Moment bounds for a dimer of face-sharing t₂g ions with seven electrons

The cluster has six orbitals and seven electrons, with model parameters in eV:
- ions A and B: orbitals a, e and e′ at ε = 0, with e and e′ raised by 0.5; U = 1.5, J = 0.3
Each atom has Σ εᵢnᵢ + U Σ nᵢ↑nᵢ↓, plus Kanamori's (U − 5J/2)nᵢnⱼ − 2J Sᵢ·Sⱼ + J(c†ᵢ↑c†ᵢ↓cⱼ↓cⱼ↑ + h.c.) for each pair of its orbitals. The hopping −t Σσ (c†ᵢσ cⱼσ + h.c.) has t = 0.4 for A(a)–B(a); t = −0.1 for A(e)–B(e) and A(e′)–B(e′).

E(S) is this finite model's lowest energy with total spin S, measured from 8.9 eV, the rounded minimum without hopping. Do high-degree operators on single atoms or bilinears between atoms give the better lower bound?

Bounds are rounded outwards (lower ones down, upper ones up, after a tiny safety margin that can shift even round values). Gaps and percentages come from the printed numbers, and those marked ≤ are rounded up.

Writing n(s) for n electrons with spin s, the interacting atoms have these lowest energies at and near their fillings:
- A and B: 2(0) at 1.374; 2(1) at 1.1; 3(1/2) at 3.417; 3(3/2) at 2.8; 4(0) at 6.7; 4(1) at 6.1; 5(1/2) at 10.5

Without hopping, a lowest state has 3(3/2) on A and 4(1) on B, at 2.8 + 6.1. With it, numerical eigenvectors give E(1/2) ≤ −0.28010, E(3/2) ≤ −0.34906 and E(5/2) ≤ −0.39999. For certified lower bounds we minimize ⟨H⟩ over symmetric moments that make ⟨X†Y⟩ positive semidefinite for X and Y in one list for the whole cluster, in a state annihilated by Σnᵢ − 7, by the total Sᶻ − S and S⁺, and by operators that lead to an impossible sector. The list always has 1, c, c† and the bilinears within each atom.

One route adds the bilinears between atoms, which gives the D, Q and G conditions. The other makes each interacting atom's density matrix positive, and adds the spin-½ parts of its cubic operators c†cc and quintic ones c†c†ccc, with adjoints, in which just one orbital, a hopping one, appears an odd number of times. For example, with A's orbitals numbered in order, the commutator of c₁↑ with that atom's energy is 1.5n₁↓c₁↑ + 0.6n₂↑c₁↑ + 0.9n₂↓c₁↑ − 0.3S⁻₂c₁↓ + 0.3c†₁↓c₂↓c₂↑ + 0.6n₃↑c₁↑ + 0.9n₃↓c₁↑ − 0.3S⁻₃c₁↓ + 0.3c†₁↓c₃↓c₃↑. Spin dressing adds Sᶻc↑ + S⁻c↓, with an ion's spin and another atom's hopping electron.

constraints | moments for each S | seconds | E(1/2) ≥ | E(3/2) ≥ | E(5/2) ≥ | gap/|E(3/2)|
atomic density matrices | 106, 106, 106 | 0.7 | −0.801 | −0.601 | −0.40001 | 72%
those + cubic | 216, 216, 216 | 1.9 | −0.451 | −0.4364 | −0.40001 | 25%
those + cubic + quintic | 1254, 1254, 1254 | 29 | −0.442 | −0.4272 | −0.40001 | 22%
DQG | 96, 96, 96 | 0.6 | −0.3150 | −0.35006 | −0.40001 | 0.29%
DQG + atomic density matrices | 134, 134, 134 | 1.2 | −0.2991 | −0.35004 | −0.40001 | 0.28%
both routes | 1260, 1260, 1260 | 32 | −0.2836 | −0.34915 | −0.40001 | 0.026%
both + spin dressing | 1368, 1368, 1368 | 35 | −0.2818 | −0.34910 | −0.40001 | ≤0.02%

For the quartet, which hopping takes down to −0.349 eV, the atomic route leaves 78 times the gap that DQG does. The trial states put the quartet 50.93 meV above the sextet, and the table proves at least 50.89 meV. These are some uncertified optimal moments for S = 3/2, each rounded on its own, where a hop is Σσ (c†c + h.c.).

mean of | first row | with cubic | DQG | last row | trial state, symmetrized
electrons in A(a) | 1.500 | 1.476 | 1.498 | 1.500 | 1.500
electrons in A(e) | 1.000 | 1.012 | 1.001 | 1.000 | 1.000
spin squared on A | 2.875 | 2.838 | 2.789 | 2.794 | 2.794
hop A(a)–B(a) | 1.000 | 1.049 | 0.898 | 0.904 | 0.904
hop A(e)–B(e) | −1.000 | −0.338 | −0.239 | −0.226 | −0.225
spin product of A and B | −1.000 | −0.963 | −0.914 | −0.919 | −0.919

Scaling every hopping changes the comparison as follows, leaving out S = 5/2 (within 1 meV throughout).

S | factor | E(S) ≤ | with cubic | gap | DQG | gap
1/2 | 0.25 | −0.0445 | −0.1029 | 131% | −0.0985 | 121%
1/2 | 0.5 | −0.1086 | −0.212 | 95% | −0.1481 | 36%
1/2 | 2 | −0.7345 | −1.038 | 41% | −0.7855 | 6.9%
1/2 | 4 | −2.3832 | −2.713 | 14% | −2.4750 | 3.9%
3/2 | 0.25 | −0.0733 | −0.1019 | 39% | −0.0930 | 27%
3/2 | 0.5 | −0.1576 | −0.2079 | 32% | −0.1597 | 1.3%
3/2 | 2 | −0.7888 | −0.973 | 23% | −0.7905 | 0.22%
3/2 | 4 | −2.0738 | −2.298 | 11% | −2.0812 | 0.36%